Density-matrix bounds for BeCH as the C–H bond stretches, (5e, 7o)

The model geometry is linear, with these bond lengths in Å: Be–C 1.49; C–H 1.09. From there C–H is set to r = 0.9, 1.09, 1.3, 1.6, 1.9, 2.2 and 2.7 Å, the pieces moving rigidly. At each point H is the Coulomb Hamiltonian of 5 electrons in the 7 natural orbitals of a ²A₂ CASSCF/cc-pVDZ solution, with 3 inner orbitals (3 a₁) kept full. This finite model is defined by its integrals in double precision, and its lower bounds say nothing about the continuum.

Orbitals at 1.09 Å (C2v labels; main atomic weights; outer means beyond the valence shells):
1 (a₁): σ(C–H); H 1s 43%, C 2p 34%
2 (a₁): σ on Be; Be 2s 69%, Be 2p 26%
3 (b₁), 4 (b₂): C 2pπ
5 (a₁): σ*(C–H); H 1s 56%, C 2p 23%
6 (b₁), 7 (b₂): partly outer C pπ

E(r) is H's lowest doublet eigenvalue, in millihartree (mEh) from −52.878 hartree. The correlation energy will mean its depth below Φ, the high-spin determinant of these orbitals with most weight in that state (or the lowest, where none has any). How do the lower bounds hold up along this path, and what do they prove about its shape?

Energy bounds are rounded outwards (lower ones down, upper ones up). The gaps and percentages that follow come from the printed numbers.

⟨H⟩ is linear in the one- and two-electron density matrices (the moments), so its minimum under conditions that every state obeys is a lower bound, here certified in interval arithmetic. The minimizing moments are called the optimum. With annihilators a, occupations n = a†a and their total N, ⟨B†B⟩ ≥ 0 for any linear combination B of monomials aa (D), a†a† (Q) or a†a (G). For aaa (T1) or a†aa (T2), the three-electron terms cancel in ⟨B†B + BB†⟩ ≥ 0. With S_z = S = 1/2, the sum rules are ⟨X(N↑ − 3)⟩ = ⟨X(N↓ − 2)⟩ = ⟨XS₊⟩ = 0 for X = 1 or a†a.

Full CI gives the trial state Ψ (²A₂), which is numerically exact, so the gaps below are the lower bounds' own slack.
r | natural occupations | weight of Φ | correlation energy | E ≤
0.9 Å | 1.98 1.00 1.00 1.00 0.01 0.01 0.01 | < 0.01 | 92.5 | −59.418
1.09 Å | 1.98 1.00 0.99 0.99 0.02 0.01 0.01 | < 0.01 | 98.1 | −98.037
1.3 Å | 1.96 1.00 0.99 0.99 0.04 0.01 0.01 | < 0.01 | 107 | −81.206
1.6 Å | 1.89 1.00 0.99 0.99 0.11 0.01 0.01 | < 0.01 | 123 | −32.939
1.9 Å | 1.76 1.00 0.99 0.99 0.24 0.01 0.01 | < 0.01 | 151 | 7.457
2.2 Å | 1.58 1.00 0.99 0.99 0.42 0.01 0.01 | < 0.01 | 198 | 30.111
2.7 Å | 1.45 1.00 0.99 0.99 0.54 0.01 0.01 | < 0.01 | 225 | 41.257
At every point, Φ is a poor reference. It may lie well above the Hartree–Fock determinant, which would make the relative gaps there look smaller.

Lower bounds, with each gap as a share of the correlation energy:
r | DQ | DQG | DQG+T1 | DQG+T1+T2
0.9 Å | −188.5 (140%) | −66.09 (7.2%) | −63.15 (4.0%) | −59.487 (0.075%)
1.09 Å | −252.0 (157%) | −104.03 (6.1%) | −101.16 (3.2%) | −98.131 (0.096%)
1.3 Å | −261.2 (168%) | −87.38 (5.8%) | −84.31 (2.9%) | −81.348 (0.13%)
1.6 Å | −249 (176%) | −39.99 (5.7%) | −36.41 (2.8%) | −33.170 (0.19%)
1.9 Å | −246 (168%) | −0.29 (5.1%) | 3.36 (2.7%) | 7.157 (0.20%)
2.2 Å | −260 (147%) | 22.86 (3.7%) | 25.41 (2.4%) | 29.702 (0.21%)
2.7 Å | −281 (143%) | 33.36 (3.5%) | 35.08 (2.7%) | 40.473 (0.35%)
mean seconds | 0.3 | 0.5 | 1 | 5.8

Next is the DQG optimum, uncertified. An eigenvalue is the least value of a condition's mean square over B with coefficients of norm 1 (– if above −10⁻⁵).
r | DQG gap | largest difference from Ψ's occupations | T1 eigenvalue | T2 eigenvalue | gap closed by T1
0.9 Å | 6.672 | 0.0030 | −0.0038 | −0.0069 | 44%
1.09 Å | 5.993 | 0.0033 | −0.0052 | −0.0085 | 48%
1.3 Å | 6.174 | 0.0053 | −0.0098 | −0.016 | 50%
1.6 Å | 7.051 | 0.0067 | −0.018 | −0.028 | 51%
1.9 Å | 7.747 | 0.0050 | −0.025 | −0.038 | 47%
2.2 Å | 7.251 | 0.032 | −0.033 | −0.050 | 35%
2.7 Å | 7.897 | 0.041 | −0.063 | −0.088 | 22%

At 1.09 Å, Ψ has the leading weights |2111000⟩ 0.980, |0111200⟩ 0.0074, |1111100⟩ 0.0040 (digits are occupations of that point's natural orbitals, in order). The DQG optimum violates T2, for example on orbitals 2 [σ on Be], 3, 4 [C 2pπ] and 6, 7 [partly outer C pπ]. Take B₁ = a†₂↓a₇↑a₆↑ and B₂ = a†₂↓a₄↑a₃↑ (braces are anticommutators).
rounded mean of | Ψ | DQG
{B₁†, B₁} = (1−n₂↓)n₆↑n₇↑ + n₂↓(1−n₆↑)(1−n₇↑) = n₂↓ − n₂↓n₆↑ − n₂↓n₇↑ + n₆↑n₇↑ | 0.662 | 0.660
{B₂†, B₂} = (1−n₂↓)n₃↑n₄↑ + n₂↓(1−n₃↑)(1−n₄↑) | 0.003 | −0.001
{B₁†, B₂} = [(1−n₂↓) + n₂↓]a†₆↑a†₇↑a₄↑a₃↑ = a†₆↑a†₇↑a₄↑a₃↑ | −0.037 | −0.054
The last column's −0.001 for B₂ is already impossible, and the cross term makes it worse. For B = B₁ + 8B₂, ⟨B†B + BB†⟩ = 0.660 − 64×0.001 − 16×0.054 = −0.268, against 0.262 in Ψ. Alone, this 2×2 block gives E ≥ −103.87, closing 2.7% of the gap.

That optimum also violates T1, for example on orbitals 2 [σ on Be], 3, 4 [C 2pπ] and 6, 7 [partly outer C pπ]. Take B₁ = a₇↑a₆↑a₂↑ and B₂ = a₄↑a₃↑a₂↑.
rounded mean of | Ψ | DQG
{B₁†, B₁} = n₂↑n₆↑n₇↑ + (1−n₂↑)(1−n₆↑)(1−n₇↑) = 1 − n₂↑ − n₆↑ − n₇↑ + n₂↑n₆↑ + n₂↑n₇↑ + n₆↑n₇↑ | 0.6616 | 0.6560
{B₂†, B₂} = n₂↑n₃↑n₄↑ + (1−n₂↑)(1−n₃↑)(1−n₄↑) | 0.0028 | 0.0019
{B₁†, B₂} = [n₂↑ + (1−n₂↑)]a†₆↑a†₇↑a₄↑a₃↑ = a†₆↑a†₇↑a₄↑a₃↑ | −0.0368 | −0.0538
In the last column the cross term's size exceeds the Cauchy–Schwarz limit √(0.6560×0.0019) = 0.0353. For B = B₁ + 9B₂, ⟨B†B + BB†⟩ = 0.6560 + 81×0.0019 − 18×0.0538 = −0.1585, against 0.2260 in Ψ. Alone, this 2×2 block gives E ≥ −103.93, closing 1.7% of the gap.

At 2.7 Å, where the DQG gap is largest in mEh, Ψ has the leading weights |2111000⟩ 0.607, |1111100⟩ 0.223, |0111200⟩ 0.154. The DQG optimum violates T1, for example on orbitals 1 [σ(Be–C, C–H)], 2 [nonbonding σ] and 5 [σ*(Be–C, C–H)]. Take B₁ = a₅↓a₂↑a₁↓ and B₂ = a₅↓a₂↓a₁↑.
rounded mean of | Ψ | DQG
{B₁†, B₁} = n₁↓n₂↑n₅↓ + (1−n₁↓)(1−n₂↑)(1−n₅↓) = 1 − n₁↓ − n₂↑ − n₅↓ + n₁↓n₂↑ + n₁↓n₅↓ + n₂↑n₅↓ | 0.123 | 0.064
{B₂†, B₂} = n₁↑n₂↓n₅↓ + (1−n₁↑)(1−n₂↓)(1−n₅↓) | 0.043 | 0.029
{B₁†, B₂} = [n₅↓ + (1−n₅↓)]a†₁↓a†₂↑a₂↓a₁↑ = a†₁↓a†₂↑a₂↓a₁↑ | −0.049 | −0.076
In the last column the cross term's size exceeds the Cauchy–Schwarz limit √(0.064×0.029) = 0.043. For B = B₁ + B₂, ⟨B†B + BB†⟩ = 0.064 + 0.029 − 2×0.076 = −0.059, against 0.068 in Ψ. Alone, this 2×2 block gives E ≥ 33.39, closing 0.4% of the gap.

That optimum also violates T2, for example on orbitals 1 [σ(Be–C, C–H)], 2 [nonbonding σ] and 5 [σ*(Be–C, C–H)]. Take B₁ = a†₂↑a₅↑a₁↑ and B₂ = a†₂↓a₅↑a₁↓.
rounded mean of | Ψ | DQG
{B₁†, B₁} = n₁↑(1−n₂↑)n₅↑ + (1−n₁↑)n₂↑(1−n₅↑) = n₂↑ − n₁↑n₂↑ + n₁↑n₅↑ − n₂↑n₅↑ | 0.124 | 0.073
{B₂†, B₂} = n₁↓(1−n₂↓)n₅↑ + (1−n₁↓)n₂↓(1−n₅↑) | 0.045 | 0.028
{B₁†, B₂} = −[n₅↑ + (1−n₅↑)]a†₁↑a†₂↓a₂↑a₁↓ = −a†₁↑a†₂↓a₂↑a₁↓ | 0.049 | 0.076
In the last column the cross term's size exceeds the Cauchy–Schwarz limit √(0.073×0.028) = 0.045. For B = B₁ − B₂, ⟨B†B + BB†⟩ = 0.073 + 0.028 − 2×0.076 = −0.051, against 0.071 in Ψ. Alone, this 2×2 block gives E ≥ 33.39, closing 0.4% of the gap.

One point's lower bound and another's upper bound enclose E(2.7 Å) − E(1.09 Å), which the trial energies put at 139.294.
conditions | at least | at most | width over that
DQG | 33.36 − (−98.037) = 131.397 | 41.257 − (−104.03) = 145.287 | 10%
DQG+T1 | 35.08 − (−98.037) = 133.117 | 41.257 − (−101.16) = 142.417 | 6.7%
DQG+T1+T2 | 40.473 − (−98.037) = 138.51 | 41.257 − (−98.131) = 139.388 | 0.63%
DQG proves that 1.09 Å is the lowest of these points in this orbital space, whereas DQ cannot rule out 0.9 Å, 1.3 Å, 1.6 Å, 1.9 Å, 2.2 Å or 2.7 Å.